Delsarte–Yudin and Cohn–Woo three-point bounds for 51 particles on the sphere S¹⁴ with the Yukawa repulsion exp(−1.2r)/r

N = 51 classical particles lie on the unit sphere in ℝ¹⁵, and r is the chord between two. The energy E sums exp(−1.2r)/r over all 1275 pairs, and E₀ is its minimum.

Bounds are rounded outwards (lower ones down, upper ones up). The percentages that pairs and triples leave or close come from the printed bounds, and shares of the slack are rounded so that they add up.

Write exp(−1.2r)/r as f(t), with t = x·y = 1 − r²/2. The zonal polynomials of S¹⁴ are P₁ = t, P₂ = (15t² − 1)/14, P₃ = (17t³ − 3t)/14, P₄ = (323t⁴ − 102t² + 3)/224, … By the addition theorem, each structure factor S_k = 1 + (2/51) Σ_pairs P_k(t) is a sum of squares. For h = Σ c_k P_k,
E = 1300.5 c₀ − 25.5 h(1) + Σ_pairs (f − h) + 25.5 Σ_(k≥1) c_k S_k,
so E₀ ≥ 1300.5 c₀ − 25.5 h(1) if h ≤ f and c₁, c₂, … ≥ 0.

Where should h touch f? The uniform moments are ⟨t^j⟩ = 0, 1/15, 0, 1/85, … If S₁ to S_m vanished, a particle's 50 partners would have Σ t^j = 51⟨t^j⟩ − 1 = −1, 12/5, −1, −2/5, … up to j = m. Rule m, the Gauss or Radau quadrature for these sums, puts w partners at each root t of a polynomial. As f's derivatives are nonnegative, its Hermite interpolant there is an h ≤ f. Each has c_k ≥ 0, and proves E₀ ≥ 25.5 Σ w f. The last column is the rule's own 1 + Σ w P_(m+1)(t), which no real configuration can make negative. All entries are calculated from the unrounded t and w.
m | polynomial | t (w) | f(t) | lower bound | S_(m+1)
1 | 50t + 1 | −0.020 (50) | 0.1261 | 160.81 | −2.6
2 | (t + 1)(35t − 1) | −1 (2.36), 1/35 (47.64) | 0.04536, 0.1347 | 166.36 | −1.7
3 | 25t² + 10t − 1 | −0.483 (9.09), 0.083 (40.91) | 0.07353, 0.1454 | 168.677 | 1.3
At m = 4, the rule has a root outside (−1, 1). Rule 3 has S₅ = 1.4, S₆ = 0.85, S₇ = 0.91, S₈ = 1.1, S₉ = 1.0, and nothing negative up to k = 16, so by duality those degrees add nothing.

For an explicit h of degree 3, round the nodes to −0.5, −0.5, 0.1, 0.1 (doubled where h is tangent). Calculated unrounded and shown to 6 decimals, f's divided differences are
order 0: 0.07224, 0.07224, 0.148992, 0.148992
order 1: 0.074129, 0.127921, 0.216036
order 2: 0.089653, 0.146859
order 3: 0.095342
h = 0.07224 + 0.074129(t + 0.5) + 0.089653(t + 0.5)² + 0.095342(t + 0.5)²(t − 0.1)
= 0.129334 + 0.178083t + 0.175461t² + 0.095342t³
= 0.141031 + 0.194909 P₁ + 0.163764 P₂ + 0.078517 P₃.
Here f − h = (t + 0.5)²(t − 0.1)² f⁽⁴⁾(ξ)/24 ≥ 0, h(1) = 0.578221 and E₀ ≥ 168.66.

Could real particles follow rule 3? Call its shells A, B. The polynomials ℓ_a = Σ ℓ_ak P_k that are 1 on shell a and 0 on the others are 0.1464 − 1.7678 P₁, 0.8536 + 1.7678 P₁. Sums of their products would be uniform averages, so a pair in shell c, at t, would carry 51 Σ ℓ_ak ℓ_bk P_k(t)/n_k − ℓ_a(1)δ_bc − ℓ_b(1)δ_ac triangles with the other sides a and b, where n_k = 1, 15 counts harmonics. The table uses the unrounded t and ℓ.
ab on c | Gram determinant | count
AA on A | 0.075 | −0.794
AB on A | 0.565 | 8.884
BB on A | 0.747 | 32.026
AA on B | 0.565 | 1.974
AB on B | 0.747 | 7.116
BB on B | 0.981 | 32.794
The count is negative for AA on A. About one particle, each of its B partners would see others at azimuthal cosines −0.493 (×7.116), 0.077 (×32.794), so (from the unrounded values) their structure factors on S¹³ would start 0, 0, 0.2, 1.29, 1.31, 0.85.

For three distinct particles x, y, z let u = x·y, v = x·z, p = y·z − uv and q = (1 − u²)(1 − v²). The zonal polynomials of the azimuths about x become Q₀ = 1, Q₁ = p, Q₂ = (14p² − q)/13, Q₃ = (16p³ − 3pq)/13, Q₄ = (96p⁴ − 32p²q + q²)/65, Q₅ = (24p⁵ − 12p³q + pq²)/13, … Averaged over triples, M_k[i, j] = 49⟨u^i v^j Q_k⟩ + ⟨u^(i+j) (1 − u²)^k⟩ is positive semidefinite, by the same addition theorem, and the Gram determinant requires q ≥ p². A semidefinite program adds this up to total degree D, and interval arithmetic verifies its bound.
D | moments | nearest shells t (w) with w > 0.06, uncertified | lower bound | seconds
6 | 22 | −0.48 (8.9), −0.005 (4.3), 0.09 (36.8) | 168.712 | 0.1
8 | 40 | −0.56 (4.9), −0.32 (5.4), 0.09 (39.5), 0.45 (0.2) | 168.875 | 0.3
10 | 66 | −0.59 (3.7), −0.46 (3.1), −0.02 (21.6), 0.14 (21.6) | 168.939 | 0.3
12 | 101 | −0.55 (6.5), −1×10⁻⁵ (28.6), 0.17 (14.8) | 168.949 | 2.6
14 | 146 | −0.55 (6.5), 0 (28.6), 0.17 (14.8) | no gain | 5.3
16 | 203 | −0.55 (6.5), 0 (28.6), 0.17 (14.8) | no gain | 8.0

The best of 1000 numerical descents has, numerically, 8 kinds of site, with t from −0.693 to 0.252. Its verified energy gives 168.949 ≤ E₀ ≤ 169.079. Random positions average 183.49, so the correlation energy (the amount that the upper bound saves) is 14.41. Pairs alone leave 2.8% of the correlation energy. Triples close 8.7% of that at D = 6, 49.3% at D = 8, 65.2% at D = 10, 67.7% at D = 12, 67.7% at D = 14 and 67.7% at D = 16, leaving 0.90%.

At D = 8 the gain over pairs (uncertified) falls to 49% without M₀, 22% without M₁ and 55% without M₂. It stays above 95% without any one of q ≥ p², M₃ and M₄. At D = 14, S₁ to S₅ are 0, 0.0012, 0, 1.5, 1.2 in the relaxed optimum (where 0 means under 10⁻⁴) and 3.5×10⁻¹⁰, 0.0049, 0.010, 1.5, 1.1 in the trial. On the trial, the certificate's slack comes from penalized triangles (55%), M₃ (16%), M₂ (15%), pairs off the contacts (11%) and smaller terms (3%). No pair's slack can exceed the gap, so interval bounds on it show that a ground state has every r ≥ 0.35.